Sum-rule bounds on the polarizability of trans-HNOH⁺

HNOH⁺ is a chain H–N–O–H′ with dihedral angle τ (0° is cis), with z pointing from N to O and H in the yz plane on the +y side. It has N–H = 1.05 Å, N–O = 1.22 Å, O–H′ = 1.01 Å, ∠HNO = 106°, ∠H′ON = 111° and τ = 180°. Ĥ is the Coulomb Hamiltonian of 8 electrons (8 more are frozen) in 8 orbitals: 5a′² 6a′² 1a″² 7a′² of Hartree–Fock (RHF) in aug-cc-pVDZ, and the 4 virtual combinations spanning their coupled response to an electric field along y. Its rounded integrals define a finite-basis problem, not the continuum one. Energies are in Eh, with totals counted from E(RHF) = −130.069 Eh. The Fock levels are 5a′ −1.106 (61% on O), 6a′ −1.097 (43% on N), 1a″ −0.974 (73% on O), 7a′ −0.825 (62% on N), v₁ 0.010 (43% on H′), v₂ 0.028, v₃ 0.226 and v₄ 0.356. Percentages are uncertified weights of orbitals on atoms and, below, of vectors in excitations i → a of the RHF determinant (only the largest are listed).

ψ is the lowest of 924 ¹A′ states (in Cs). An excited state n, at ω above it, has strength s = |⟨n|Y|ψ⟩|², where Y sums the electrons' coordinates. Bound α_yy = 2Σs/ω in atomic units, from the sums m_k = Σsωᵏ, which are expectation values in ψ, and a sharp floor under ω. Bounds are rounded outwards. Widths are taken from the printed bounds; other table entries, intermediate steps and diagnostics use unrounded values.

Y takes ψ into 923 excited ¹A′ states, as 27% 5a′ → v₂, 21% 6a′ → v₁ and 15% 1a″ → v₃. The lowest (95% 7a′ → v₂) has ω ≥ Δ = 0.511. Both ψ and Δ come from an untimed diagonalization, and are then verified. The sums are m₀ = 4.04630, m₁ = 3.31087, m₂ = 2.81899 and m₃ = 2.50368. Putting every ω at Δ gives Unsöld's α_yy ≤ 2m₀/Δ = 8.0926/0.511 ≈ 15.9. The mean is a₁ = m₁/m₀ = 0.81824, so by convexity α_yy ≥ 8.0926/0.81824 ≈ 9.89. With the variance b₁² = m₂/m₀ − a₁² ≈ 0.02716, the worst case is a 2×2 matrix with elements a₁, b₁ and a* that has one level at Δ. That needs a* = 0.511 + 0.02716/(0.81824 − 0.511) ≈ 0.5994, so α_yy ≤ 8.0926/(0.81824 − 0.02716/0.5994) ≈ 10.5. From m₃ the true element is a₂ ≈ 0.9749, and 8.0926/(0.81824 − 0.02716/0.9749) ≈ 10.23 is a lower bound again. In general the sums through m_2k fix k Lanczos steps, and α_yy = 2m₀/(a₁ − b₁²/(a₂ − b₂²/…)). As the derivatives of 1/ω alternate in sign, this is too low when cut off after a_k (Gauss), and too high when closed by the a* that puts a pole at Δ (Radau):
k | a_k | b_k | a* | α_yy ≥ | ≤ | width/middle
1 | 0.8182 | 0.1648 | 0.5994 | 9.89 | 10.47 | 5.7%
2 | 0.9749 | 0.5917 | 1.444 | 10.23 | 10.36 | 1.3%
3 | 1.816 | 0.6425 | 1.619 | 10.328 | 10.348 | 0.19%
4 | 2.348 | 0.9253 | 1.686 | 10.3410 | 10.3451 | 0.040%
5 | 2.614 | 1.211 | 2.091 | 10.3433 | 10.3445 | 0.012%

The 5 steps take 6 ms. At k = 2, Gauss puts the rounded strengths 2.892 at 0.714 and 1.155 at 1.079, and Radau 0.689 at 0.511, 3.325 at 0.872 and 0.033 at 1.854. The uncertified spectrum's main lines are 0.481 at 0.520 (94% 7a′ → v₁), 0.777 at 0.815 (42% 5a′ → v₂) and 1.68 at 0.904 (57% 1a″ → v₃). Radau's pole at Δ gives 26% of its bound, but the real level only 6.4% of α_yy. The upper side has 13% of the unrounded slack. The oscillator strengths sum to 2m₁ = 6.62, against 8 active electrons.

For comparison, coupled Hartree–Fock with all electrons and all of aug-cc-pVDZ gives α_yy = 10.8 (uncertified). At a frequency ν < 0.511, 2/ω becomes 1/(ω − ν) + 1/(ω + ν). At k = 5, the ν² coefficient of α_yy lies in [19.948, 20.011], and α_yy(ν) in:
ν | k = 1 | k = 2 | k = 5
0.15 | [10.23, 11.00] | [10.65, 10.85] | [10.8188, 10.8219]
0.31 | [11.5, 13.5] | [12.31, 13.04] | [12.904, 12.936]
0.46 | [14.4, 28.0] | [16.4, 24.9] | [21.9, 23.7]

Changing N–O from 1.22 Å, with new orbitals:
N–O | Δ | m₀ | a₁ | b₁ | α_yy at k = 1 | at k = 5
1.10 Å | 0.481 | 3.979 | 0.8234 | 0.196 | [9.66, 10.49] | [10.3469, 10.3485]
1.40 Å | 0.531 | 4.134 | 0.8002 | 0.143 | [10.33, 10.80] | [10.6523, 10.6534]
1.60 Å | 0.529 | 4.219 | 0.7761 | 0.125 | [10.87, 11.26] | [11.1192, 11.1201]

So α_yy is lower at 1.22 Å than at any other value shown.